Matching powers in a factorization for a decic potential in four dimensions

(a) A particle in four dimensions has H = −∇² + V with V = 9r¹⁰ + 12r⁸ + r⁶ − 32r⁴ − 63r²/4 (ħ²/2m = 1). E₀ is its lowest energy with angular momentum ℓ = 1. Choose the factorization so as to cancel as much of V as possible. Does it give E₀ exactly?
(b) As in (a), with V = 9r¹⁰ + 12r⁸ − 2r⁶ − 34r⁴ − 15r².

Bounds are rounded outwards (lower ones down, upper ones up). Percentages come from the rounded numbers as printed.

(a) Writing ψ = rYf(r), with Y a spherical harmonic, makes f a radial function in 6 dimensions, with ∇²f = f″ + 5f′/r and weight r⁵.

For real W(r), integrating ‖f′ + Wf‖² by parts gives H = A†A + U, with A = d/dr + W and U = V + div W − W², where div W = W′ + 5W/r (it is enough to treat f that vanish near r = 0). As A†A ≥ 0, E₀ ≥ inf U, and a number lies under U if the difference can be written with no negative term. Take W = ar⁵ + br³ + kr, and cancel the coefficients in U of
  r¹⁰: 9 − a² = 0, take a = 3
  r⁸: 12 − 2ab = 12 − 6b = 0, so b = 2
  r⁶: −2ak − b² + 1 = −6k − 3 = 0, so k = −1/2

With W = 3r⁵ + 2r³ − r/2,
  div W = 30r⁴ + 16r² − 3 and W² = 9r¹⁰ + 12r⁸ + r⁶ − 2r⁴ + r²/4
  U = −3
is constant. A annihilates χ = exp(−∫W), and χ = e^(−r⁶/2 − r⁴/2 + r²/4) has finite energy. So E₀ = −3 exactly.

For comparison: take f = φ = r⁵ e^(−5r²), so that f′/φ = 5/r − 10r. Averaging over the normalized φ², ⟨rⁿ⁺²⟩/⟨rⁿ⟩ = (n + 16)/20, so ⟨1/r²⟩ = 10/7, ⟨r²⟩ = 4/5, ⟨r⁴⟩ = 18/25, ⟨r⁶⟩ = 18/25, ⟨r⁸⟩ = 99/125 and ⟨r¹⁰⟩ = 594/625. Then
  kinetic = ⟨100r² − 100 + 25/r²⟩ = 80 − 100 + 250/7 = 110/7
  potential = ⟨9r¹⁰ + 12r⁸ + r⁶ − 32r⁴ − 63r²/4⟩ = 5346/625 + 1188/125 + 18/25 − 576/25 − 63/5 = −10539/625
and E₀ ≤ 110/7 − 10539/625 = −5023/4375 < −1.148. That is too high by 7.9% of the height above the bottom of the well (23.3).

(b) Take W = ar⁵ + br³ + kr, and cancel the coefficients in U of
  r¹⁰: 9 − a² = 0, take a = 3
  r⁸: 12 − 2ab = 12 − 6b = 0, so b = 2
  r⁶: −2ak − b² − 2 = −6k − 6 = 0, so k = −1

With W = 3r⁵ + 2r³ − r,
  div W = 30r⁴ + 16r² − 6 and W² = 9r¹⁰ + 12r⁸ − 2r⁶ − 4r⁴ + r²
  U = −6
is constant. A annihilates χ = exp(−∫W), and χ = e^(−r⁶/2 − r⁴/2 + r²/2) has finite energy. So E₀ = −6 exactly.

For comparison: take f = φ = r⁷ e^(−6r²), so that f′/φ = 7/r − 12r. Averaging over the normalized φ², ⟨rⁿ⁺²⟩/⟨rⁿ⟩ = (n + 20)/24, so ⟨1/r²⟩ = 4/3, ⟨r²⟩ = 5/6, ⟨r⁴⟩ = 55/72, ⟨r⁶⟩ = 55/72, ⟨r⁸⟩ = 715/864 and ⟨r¹⁰⟩ = 5005/5184. Then
  kinetic = ⟨144r² − 168 + 49/r²⟩ = 120 − 168 + 196/3 = 52/3
  potential = ⟨9r¹⁰ + 12r⁸ − 2r⁶ − 34r⁴ − 15r²⟩ = 5005/576 + 715/72 − 55/36 − 935/36 − 25/2 = −4105/192
and E₀ ≤ 52/3 − 4105/192 = −259/64 < −4.046. That is too high by 8.1% of the height above the bottom of the well (24.0).